Lower bounds from smaller clusters, for charges (−2, −1, +3, +1, −1) of masses (5, 1.5, 1, 1, 1) in a plane

Five point charges move in a continuous plane, with H = Σ pᵢ²/2mᵢ + Σᵢ<ⱼ qᵢqⱼ/rᵢⱼ and ħ = 1. Particles 1 to 5 have charges −2, −1, +3, +1, −1 and masses 5, 1.5, 1, 1, 1. E is the bottom of the spectrum, at zero total momentum. Labels such as 13 name groups of particles. Bound E by splitting H.

Bounds are rounded outwards (lower ones down, upper ones up). Gaps, and percentages of them, come from the printed numbers.

If H is split into pieces, E is at least the sum of their ground energies. An attraction −g/r with kinetic energy νk²/2, where the momentum k is conjugate to the separation, has the ground energy −2g²/ν. An isolated pair has ν = 1/mᵢ + 1/mⱼ:
attracting pairs | g | ν | energy alone
13 | 6 | 1.2 | −60
14 | 2 | 1.2 | −20/3
23 | 3 | 5/3 | −10.8
24 | 1 | 5/3 | −1.2
35 | 3 | 2 | −9
45 | 1 | 2 | −1

Drop the repulsions (12, 15, 25, 34) and divide each particle's kinetic energy equally among its attractions. Rounded down, the pairs get ν₁₃ = ν₁₄ = 13/30; ν₂₃ = ν₂₄ = 2/3; ν₃₅ = ν₄₅ = 5/6, so E ≥ −2[36/(13/30) + 4/(13/30) + 9/(2/3) + 1/(2/3) + 9/(5/6) + 1/(5/6)] ≥ −238.62. Better, particle 1 gives all to 13; 2 gives all to 23; 3 gives all to 13; 4 gives 0.57 to 14, 0.29 to 24 and 0.14 to 45; 5 gives 0.86 to 35 and 0.14 to 45. Then ν₁₃ = 1.2; ν₁₄ = 0.57; ν₂₃ = 2/3; ν₂₄ = 0.29; ν₃₅ = 0.86; ν₄₅ = 0.28, and E ≥ −2[36/1.2 + 4/0.57 + 9/(2/3) + 1/0.29 + 9/0.86 + 1/0.28] ≥ −136.01.

At zero total momentum p₁ can be eliminated, and any combination Σcₙpₙ with cⱼ − cᵢ = 1 (and c₁ = 0) is conjugate to the separation of i and j. A semidefinite program picks
k₁₃ = 0.322p₂ + p₃ + 0.196p₄ + 0.312p₅, ν₁₃ = 1.13
k₁₄ = 0.143p₂ + 0.043p₃ + p₄ + 0.158p₅, ν₁₄ = 0.806
k₂₃ = −0.799p₂ + 0.201p₃ − 0.136p₄ − 0.053p₅, ν₂₃ = 1.038
k₂₄ = −0.376p₂ − 0.02p₃ + 0.624p₄ + 0.037p₅, ν₂₄ = 0.472
k₃₅ = 0.034p₂ − 0.139p₃ + 0.106p₄ + 0.861p₅, ν₃₅ = 1.259
k₄₅ = −0.022p₂ + 0.015p₃ − 0.5p₄ + 0.5p₅, ν₄₅ = 0.523
To three decimals, Σνk² is 0.865p₂² + 1.198p₃² + 1.197p₄² + 1.198p₅² + 0.399p₂·p₃ + 0.398p₂·p₄ + 0.4p₂·p₅ + 0.399p₃·p₄ + 0.4p₃·p₅ + 0.398p₄·p₅, and twice the kinetic energy is 0.867p₂² + 1.2p₃² + 1.2p₄² + 1.2p₅² + 0.4p₂·p₃ + 0.4p₂·p₄ + 0.4p₂·p₅ + 0.4p₃·p₄ + 0.4p₃·p₅ + 0.4p₄·p₅. Unrounded, the latter minus the former is positive semidefinite. So E ≥ −2[36/1.13 + 4/0.806 + 9/1.038 + 1/0.472 + 9/1.259 + 1/0.523] ≥ −113.35.

A triple can also keep part of a repulsion. Each takes a positive part of the kinetic form, which fixes its three ν (rounded here, with their shares of the isolated values; the rest of each is spent in triples that lack that pair). Its energy is at least inf (hφ)/φ for its Hamiltonian h and any φ > 0 (Barta). Here log φ is a polynomial of 255 terms in compactified distances, and Bernstein expansions verify the infimum. With optimized shares:
134: potential −1.62/r₁₃ − 2/r₁₄ + 2.1/r₃₄, with ν₁₃ = 0.3195 (27%), ν₁₄ = 0.5821 (49%), ν₃₄ = 0.5013 (25%). Its pair 13 alone would have −16.43, and the triple is above −16.560.
234: potential −0.33/r₂₃ − 0.65/r₂₄ + 0.54/r₃₄, with ν₂₃ = 0.2215 (13%), ν₂₄ = 0.6458 (39%), ν₃₄ = 0.1401 (7.0%). Its pair 24 alone would have −1.308, and the triple is above −1.336.
123: potential −2.7/r₁₃ − 2.25/r₂₃ + 2/r₁₂, with ν₁₃ = 0.5433 (45%), ν₂₃ = 0.9201 (55%), ν₁₂ = 0.3207 (37%). Its pair 13 alone would have −26.84, and the triple is above −27.883.
135: potential −1.68/r₁₃ − 2.22/r₃₅ + 2/r₁₅, with ν₁₃ = 0.3358 (28%), ν₃₅ = 0.9505 (48%), ν₁₅ = 0.4204 (35%). Its pair 13 alone would have −16.81, and the triple is above −17.511.
235: potential −0.42/r₂₃ − 0.48/r₃₅ + 0.56/r₂₅, with ν₂₃ = 0.2446 (15%), ν₃₅ = 0.3138 (16%), ν₂₅ = 0.1798 (11%). Its pair 35 alone would have −1.468, and the triple is above −1.495.
245: potential −0.35/r₂₄ − 0.52/r₄₅ + 0.44/r₂₅, with ν₂₄ = 0.3724 (22%), ν₄₅ = 0.5943 (30%), ν₂₅ = 0.0679 (4.1%). Its pair 45 alone would have −0.9100, and the triple is above −1.069, by a smaller φ of 71 terms.
345: potential −0.3/r₃₅ − 0.48/r₄₅ + 0.36/r₃₄, with ν₃₅ = 0.2994 (15%), ν₄₅ = 0.5663 (28%), ν₃₄ = 0.0670 (3.4%). Its pair 45 alone would have −0.814, and the triple is above −0.944.
No attraction goes to 124 or 145. So E ≥ −16.560 − 1.336 − 27.883 − 17.511 − 1.495 − 1.069 − 0.944 ≥ −66.80.

From above, 300 correlated Gaussians give E ≤ −63.79, in ball arithmetic. Relative to that energy:
pieces | E ≥ | gap | seconds
pairs, equal shares | −238.62 | 274% | –
pairs, tuned shares | −136.01 | 113% | –
pairs, mixed momenta | −113.35 | 78% | 0.04
triples | −66.80 | 4.7% | 320
Thus −66.80 ≤ E ≤ −63.79, from the row for triples. Triples close 94% of the gap that pairs leave.

The rest is uncertified. The triples' own trial energies add up to −66.17, so up to about 21% of their gap comes from bounding them, and the rest from the splitting. With the repulsions dropped, the best triples would give about −110. In the Gaussian state the repulsion is 7.50 (12), 4.24 (15), 1.46 (25) and 4.32 (34), or 35% of the pairs' gap of 49.56. Each triple's mean in that state exceeds its bound. The last column is the loss, relative to |E|, of the best splitting without that triple and its copies.
triple | mean | excess, over all copies | loss without it
134 | −16.011 | 0.549 | 9.9%
234 | −1.017 | 0.319 | 0.68%
123 | −27.372 | 0.511 | 21%
135 | −16.981 | 0.530 | 15%
235 | −1.155 | 0.340 | 0.52%
245 | −0.587 | 0.482 | under 0.5%
345 | −0.674 | 0.270 | under 0.5%

The relaxations' optimal ⟨1/r⟩, beside the Gaussian state's:
pairs | coupling | pairs' optimum | triples' optimum | Gaussians
12 | +2 | dropped | 3.8 | 3.75
13 | −6 | 21.2 | 19 | 19.9
14 | −2 | 9.93 | 2.3 | 1.50
15 | +2 | dropped | 2.9 | 2.12
23 | −3 | 11.6 | 4.6 | 4.14
24 | −1 | 8.47 | 2.9 | 1.77
25 | +1 | dropped | 1.3 | 1.46
34 | +3 | dropped | 1.6 | 1.44
35 | −3 | 9.53 | 3.6 | 2.26
45 | −1 | 7.65 | 2.7 | 1.94